When does the well r e^(−r) + 12e^(−3r) first bind in the s wave? Pointwise and averaged bounds

Take H = −∇² − g v(r) (ħ = 1, mass ½) in the continuum in three dimensions, with v(r) = r e^(−r) + 12e^(−3r). Bound states with ℓ = 0 appear at g = g₁, g₂, …. Write the radial function at zero energy as f/r, and bound g₁ by iterating from f₀ = 1 − e^(−2r). Compare the start 1 − e^(−3r), and the case of v multiplied by e^(−r).

Bounds are rounded outwards (lower ones down, upper ones up), and Temple's parameter ρ is rounded down. Errors and gaps come from the printed numbers.

Let h = Gf be the bounded solution of −h″ = v f with h(0) = 0. G has a positive kernel and eigenvalues 1/gⱼ, so g₁ lies between the extremes of f/Gf for any positive f (Collatz–Wielandt). Put fₙ₊₁ = Gfₙ.

v f₀ = r e^(−r) + (12 − r)e^(−3r) − 12e^(−5r)
f₁ = 1876/675 − (2 + r)e^(−r) − (34/27 − r/9)e^(−3r) + 12e^(−5r)/25
f₀/f₁ has its minimum 1/(1876/675) = 675/1876 ≈ 0.35981 at r = ∞, and has its maximum, from the slopes, 2/(112/45) = 45/56 ≈ 0.80357 at r = 0.
v f₁ = 1876r e^(−r)/675 − (2r + r²)e^(−2r) + 7504e^(−3r)/225 − (24 + 358r/27 − r²/9)e^(−4r) − (136/9 − 136r/75)e^(−6r) + 144e^(−8r)/25
f₂ = 319567/51840 − (3752/675 + 1876r/675)e^(−r) + (7/8 + r + r²/4)e^(−2r) − 7504e^(−3r)/2025 + (6607/3456 + 355r/432 − r²/144)e^(−4r) + (272/675 − 34r/675)e^(−6r) − 9e^(−8r)/100
f₁/f₂ has its minimum (1876/675)/(319567/51840) = 720384/1597835 ≈ 0.45085 at r = ∞, and has its maximum, from the slopes, (112/45)/(439/96) = 3584/6585 ≈ 0.54427 at r = 0. Then f₃ and f₄ are found in the same way, but not written out.

G is symmetric, so aᵢ₊ⱼ = ∫₀^∞ v fᵢ fⱼ dr depends only on i + j, and each aₖ/aₖ₊₁ is a Rayleigh quotient above g₁.
a₀ = 1 + 4 − 2/9 − 24/5 + 1/25 + 12/7 = 2728/1575 ≈ 1.732063
a₁ = 1653361/486000 ≈ 3.401977, a₀/a₁ = 5892480/11573527 ≈ 0.5091343
a₂ ≈ 6.9326465, a₁/a₂ ≈ 0.4907184
a₃ ≈ 14.270257, a₂/a₃ ≈ 0.4858109
a₄ ≈ 29.452961, a₃/a₄ ≈ 0.4845101

Temple's inequality needs a number ρ ≤ g₂. Here Tr G = ∫ r v dr = 10/3 ≈ 3.3333, so g₁ ≤ a₁/a₂ ≤ 0.4908 gives g₂ ≥ 1/(10/3 − 1/0.4908) ≥ 0.771. With ρ = 0.771, g₁ ≥ (ρaₖ₊₁ − aₖ)/(ρaₖ₊₂ − aₖ₊₁) if the numerator is positive, and k = 0 gives about 0.890861/1.94309. The row for fₙ gives the extremes of fₙ₋₁/fₙ, and then Temple's lower and Rayleigh's upper bound from the unrounded moments up to a₂ₙ, each pair with its relative gap.

iterate | least ratio | greatest | gap/g₁ | Temple | Rayleigh | gap/g₁
f₁ | 0.359 | 0.804 | 92% | 0.458 | 0.4908 | 6.8%
f₂ | 0.450 | 0.545 | 20% | 0.4823 | 0.48452 | 0.46%
f₃ | 0.4751 | 0.500 | 5.1% | 0.48392 | 0.484075 | 0.032%
f₄ | 0.4816 | 0.4881 | 1.3% | 0.4840332 | 0.4840440 | 0.0022%

A validated node count gives 0.48404168 < g₁ < 0.48404169, and g₂ ≈ 1.828. Measured from the middle of that interval, the last step divided the least ratio's error by 3.7 and Rayleigh's by 14. Knowing g₂ ≥ 1.82 would raise Temple's bound at f₂ to 0.4840381, and cut its error from 0.36% to 0.00074%.

Starting instead from f₀ = 1 − e^(−3r):
v f₀ = r e^(−r) + 12e^(−3r) − r e^(−4r) − 12e^(−6r)
f₁ = 95/32 − (2 + r)e^(−r) − 4e^(−3r)/3 + (1/32 + r/16)e^(−4r) + e^(−6r)/3
f₀/f₁ has its minimum 1/(95/32) = 32/95 ≈ 0.33684 at r = ∞, and has its maximum, from the slopes, 3/(47/16) = 48/47 ≈ 1.0213 at r = 0.
v f₁ = 95r e^(−r)/32 − (2r + r²)e^(−2r) + 285e^(−3r)/8 − (24 + 40r/3)e^(−4r) + (r/32 + r²/16)e^(−5r) − 16e^(−6r) + (3/8 + 13r/12)e^(−7r) + 4e^(−9r)
f₂ = 116761093/17364375 − (95/16 + 95r/32)e^(−r) + (7/8 + r + r²/4)e^(−2r) − 95e^(−3r)/24 + (23/12 + 5r/6)e^(−4r) − (11/10000 + 13r/4000 + r²/400)e^(−5r) + 4e^(−6r)/9 − (115/8232 + 13r/588)e^(−7r) − 4e^(−9r)/81
f₁/f₂ has its minimum (95/32)/(116761093/17364375) ≈ 0.44150 at r = ∞, and has its maximum, from the slopes, (47/16)/(2256211/441000) = 2590875/4512422 ≈ 0.57417 at r = 0.
a₀ = 1 + 4 − 1/8 − 4 + 1/49 + 4/3 = 2621/1176 ≈ 2.228741
a₁ ≈ 4.185137, a₀/a₁ ≈ 0.5325373
a₂ ≈ 8.426446, a₁/a₂ ≈ 0.4966669
So a₁/a₂ gives g₁ ≤ 0.497, an error of 2.7% instead of 1.4%, and f₁/f₂ lies between 0.441 and 0.575, a gap of 28% instead of 20%.

For v multiplied by e^(−r), from f₀ = 1 − e^(−2r):
v f₀ = r e^(−2r) + (12 − r)e^(−4r) − 12e^(−6r)
f₁ = 61/96 − (1/4 + r/4)e^(−2r) − (23/32 − r/16)e^(−4r) + e^(−6r)/3
f₀/f₁ has an interior minimum just above 1.494 at r ≈ 0.37, and has its maximum, from the slopes, 2/(19/16) = 32/19 ≈ 1.6842 at r = 0.
v f₁ = 61r e^(−2r)/96 + (61/8 − r/4 − r²/4)e^(−4r) − (3 + 119r/32 − r²/16)e^(−6r) − (69/8 − 13r/12)e^(−8r) + 4e^(−10r)
f₂ = 285973/691200 − (61/384 + 61r/384)e^(−2r) − (237/512 − r/32 − r²/64)e^(−4r) + (203/1728 + 353r/3456 − r²/576)e^(−6r) + (401/3072 − 13r/768)e^(−8r) − e^(−10r)/25
f₁/f₂ has an interior minimum just above 1.5212 at r ≈ 0.30, and has its maximum (61/96)/(285973/691200) = 439200/285973 ≈ 1.5358 at r = ∞.
a₀ = 1/4 + 3 − 1/8 − 4 + 1/36 + 3/2 = 47/72 ≈ 0.6527778
a₁ = 1182383/2764800 ≈ 0.4276559, a₀/a₁ = 1804800/1182383 ≈ 1.526409
a₂ ≈ 0.2802734, a₁/a₂ ≈ 1.525853
a₃ ≈ 0.1836921, a₂/a₃ ≈ 1.525778
a₄ ≈ 0.1203934, a₃/a₄ ≈ 1.525766
Tr G = 1 and g₁ ≤ a₁/a₂ ≤ 1.526 allow ρ = 2.9. Temple's quotient at f₂ is about 0.252434/0.165449, so the moments give 1.525751 ≤ g₁ ≤ 1.5257656, while f₁/f₂ lies between 1.5212 and 1.536. These gaps are 0.00096% and 0.97% of the node count's g₁ ≈ 1.52576.